Delsarte–Yudin bounds for 17 axes on ℝP² with the dome-shaped repulsion max(0, 1 − (r/0.7)²)²

N = 17 undirected axes in ℝ³ act as classical particles. Two at an angle θ have the distance r = sin θ. The energy E sums max(0, 1 − (r/0.7)²)² over all 136 pairs, and E₀ is its minimum. Particles may coincide.

Bounds are rounded outwards (lower ones down, upper ones up). Gaps and the slack on the trial come from the printed bounds, and shares of the slack are rounded so that they add up.

Write max(0, 1 − (r/0.7)²)² as f(t), with t = cos²θ. The zonal polynomials of ℝP² are P₁ = (3t − 1)/2, P₂ = (35t² − 30t + 3)/8, P₃ = (231t³ − 315t² + 105t − 5)/16, P₄ = (6435t⁴ − 12012t³ + 6930t² − 1260t + 35)/128, P₅ = (46189t⁵ − 109395t⁴ + 90090t³ − 30030t² + 3465t − 63)/256, … By the addition theorem, each structure factor S_k = 1 + (2/17) Σ_pairs P_k(t) is a sum of squares. For h = Σ c_k P_k,
E = 144.5 c₀ − 8.5 h(1) + Σ_pairs (f − h) + 8.5 Σ_(k≥1) c_k S_k,
so E₀ ≥ 144.5 c₀ − 8.5 h(1) if h ≤ f and c₁, c₂, … ≥ 0. Numerically f = 0.0876 + 0.354 P₁ + 0.373 P₂ + 0.197 P₃ + 0.0210 P₄ − 0.0360 P₅ − 0.00888 P₆ + 0.0140 P₇ + … The negative P₅ term rules out h = f.

Linear programs find h, and interval arithmetic proves h ≤ f. The dual optimum (uncertified) gives a particle w partners at each contact point t, and its first negative S_k shows the least degree worth trying next. Up to degree 1 nothing beats h = 0 noticeably.
degree | t (w) with w ≥ 0.01 | f(t) | lower bound | next S_k ≤ −0.002 (k ≤ 30) | seconds
2 | 0 (6.9), 0.514 (9.1) | 0, 7×10⁻⁵ | 0.005 | S₃ = −2.8 | 0.06
3 | 0.089 (9.8), 0.612 (6.2) | 0, 0.043 | 2.291 | S₄ = −0.90 | 0.09
4 | 0.081 (9.4), 0.585 (6.4), 1 (0.13) | 0, 0.023, 1 | 2.425 | S₆ = −0.97 | 0.09
6 | 0 (1), 0.097 (8.6), 0.593 (6.3), 1 (0.11) | 0, 0, 0.029, 1 | 2.482 | S₇ = −0.51 | 0.1
8 | 0.053 (5.5), 0.137 (4.2), 0.596 (6.2), 1 (0.11) | 0, 0, 0.031, 1 | 2.526 | S₁₂ = −0.011 | 0.1
12 | 0.054 (5.5), 0.138 (4.2), 0.596 (6.2), 1 (0.11) | 0, 0, 0.031, 1 | 2.526 | S₂₀ = −0.48 | 0.1
20 | 0.049 (4.2), 0.085 (2), 0.143 (3.5), 0.596 (6.2), 1 (0.11) | 0, 0, 0, 0.031, 1 | 2.526 | – | 0.1

The best of 300 descents has, numerically, the point group C2h, 10 kinds of site and the Delaunay coordinations 5 (×7), 6 (×9), 7 (×1), with t from 0.001 to 0.736. Its S_k start 0.0030, 0.0093, 0.0093, 0.0086, 3.2, 1.1, 0.34. Its verified energy gives 2.526 ≤ E₀ ≤ 3.106. Relative to the upper bound, the gap is 100% at degree 2, 26% at 3, 22% at 4, 20% at 6, 19% at 8, 19% at 12 and 19% at 20.

A short certificate is exactly
h = 0.0758 + 0.329 P₁ + 0.371 P₂ + 0.19 P₃ + 0.026 P₄ + 0.008 P₆,
with h ≤ f proved on 12 subintervals. It has h(1) = 0.9998 against f(1) = 1, so E₀ ≥ 2.454. Its slack on the trial is 0.652. From unrounded values, the S_k supply 20.2% of that, including S₂ (4.5%), S₃ (2.3%) and S₆ (11.8%). The table shares out the rest, assigning the trial's pairs to the nearest local minimum of f − h.
t | P₁, P₂, P₃, P₄, P₆ | f | h | pairs | share of slack
0 | −0.5, 0.375, −0.313, 0.273, 0.226 | 0 | −4×10⁻⁵ | 20 | 1.6%
0.092 | −0.362, 0.067, 0.136, −0.243, −0.175 | 0 | −0.0003 | 68 | 38.8%
0.593 | 0.39, −0.31, −0.333, 0.122, 0.001 | 0.0287 | 0.0287 | 48 | 39.4%
1 | 1, 1, 1, 1, 1 | 1.0000 | 0.9998 | 0 | 0%

The same h gives E₀ ≥ 0.0379N² − 0.4999N for every N.
N | lower | trial's sites × occupancy | upper
15 | 1.029 | 15×1 | 1.426
16 | 1.704 | 16×1 | 1.974
17 | 2.454 | 17×1 | 3.106
18 | 3.281 | 1×2 + 16×1 | 4.199
19 | 4.18 | 2×2 + 15×1 | 5.38